Rydberg blockade on a ring of 23, at detuning Δ = 2

23 atoms are numbered around a ring, and atoms up to three places apart are blockaded. No such pair may be doubly excited. In units of half the Rabi frequency, H = −Σ σˣᵢ − Δk on the allowed configurations, where k counts excited atoms and Δ = 2. Bound the lowest energy E₀.

Bounds, including those on Hψ/ψ, ⟨k⟩ and the cliques' levels, are rounded outwards (lower ones down, upper ones up). Widths come from the printed bounds.

Keeping the blockade only inside the cliques {1,2,3,23}, {4,5,6,7}, {8,9,10,11}, {12,13,14,15}, {16,17,18}, {19,20,21,22} enlarges the space, which can only lower the energy. Each clique is then a superatom whose drive grows as √size, with lowest level −(2 + √(4 + 4×4))/2 > −3.237 and −(2 + √(4 + 4×3))/2 = −3, so E₀ ≥ −5×3.237 − 3 = −19.185.

Off-diagonal elements are ≤ 0, so E₀ ≥ min Hψ/ψ for any ψ > 0 (Barta). The N(k) configurations with k excitations leave at most F(k) atoms free to be excited. Take ψ = 0.73ᵏ. Then Hψ/ψ (last column) is lowest for an excited set that leaves the most free:
k | N | such a set | its free atoms | F | −k/0.73 − 2k − 0.73F ≥
0 | 1 | {} | {1…23} | 23 | −16.79
1 | 23 | {1} | {5…20} | 16 | −15.05
2 | 184 | {1,5} | {9…20} | 12 | −15.5
3 | 598 | {1,5,9} | {13…20} | 8 | −15.95
4 | 690 | {1,5,9,13} | {17,18,19,20} | 4 | −16.4
5 | 161 | {1,5,9,13,17} | {} | 0 | −16.85
So this ψ gives E₀ ≥ −16.85. From above, ψ = 0.8ᵏ weights the rows by N×0.64ᵏ ≈ 1, 14.7, 75.4, 157, 116, 17.3. The unrounded weights give ⟨k⟩ ≥ 3.1116, so E₀ ≤ −(2 + 2/0.8)⟨k⟩ ≤ −14.00.

Now let ψ be any function of k. Barta gives E₀ ≥ −16.19 if every ratio r(k) = ψ(k+1)/ψ(k) has F(k)r(k) ≤ 16.19 − 2k − k/r(k−1). Rounding each down:
  r(0) = 16.19/23 → 0.703
  r(1) = (16.19 − 2 − 1/0.703)/16 → 0.797
  r(2) = (16.19 − 4 − 2/0.797)/12 → 0.806
  r(3) = (16.19 − 6 − 3/0.806)/8 → 0.808
  r(4) = (16.19 − 8 − 4/0.808)/4 → 0.809
and finally 16.19 − 10 − 5/0.809 ≈ 0.0095 ≥ 0. This is a tridiagonal eigenproblem with squared off-diagonals (k+1)F(k) = 23, 32, 36, 32, 20. Rayleigh's upper bound replaces F(k) by its mean (k+1)N(k+1)/N(k), giving 23, 2²×184/23 ≈ 32.0, 3²×598/184 ≈ 29.3, 4²×690/598 ≈ 18.5, 5²×161/690 ≈ 5.83.

Barta's and Rayleigh's bounds, each optimized separately, with parameters counted after symmetry and widths relative to the 4.4209 that driving provably gains below −10:
  ψ(k), from the two tridiagonal eigenvalues (5 parameters): [−16.1844, −14.0999], 47%
  × a factor per free atom (6 parameters): [−15.0462, −14.3404], 16%
  × pair factors at distance 2 in the blockade graph (8 parameters): [−14.7202, −14.3673], 8.0%
  eigenvector (all 1657 configurations): [−14.4210, −14.4209]

Eigenvectors also give E₀ ≥ −13.5888 at Δ = 1.75 and −15.3054 at 2.25. By concavity in Δ, the ground state's ⟨k⟩ lies between 4(14.4209 − 13.5888) = 3.3284 and 4(15.3054 − 14.4209) = 3.538.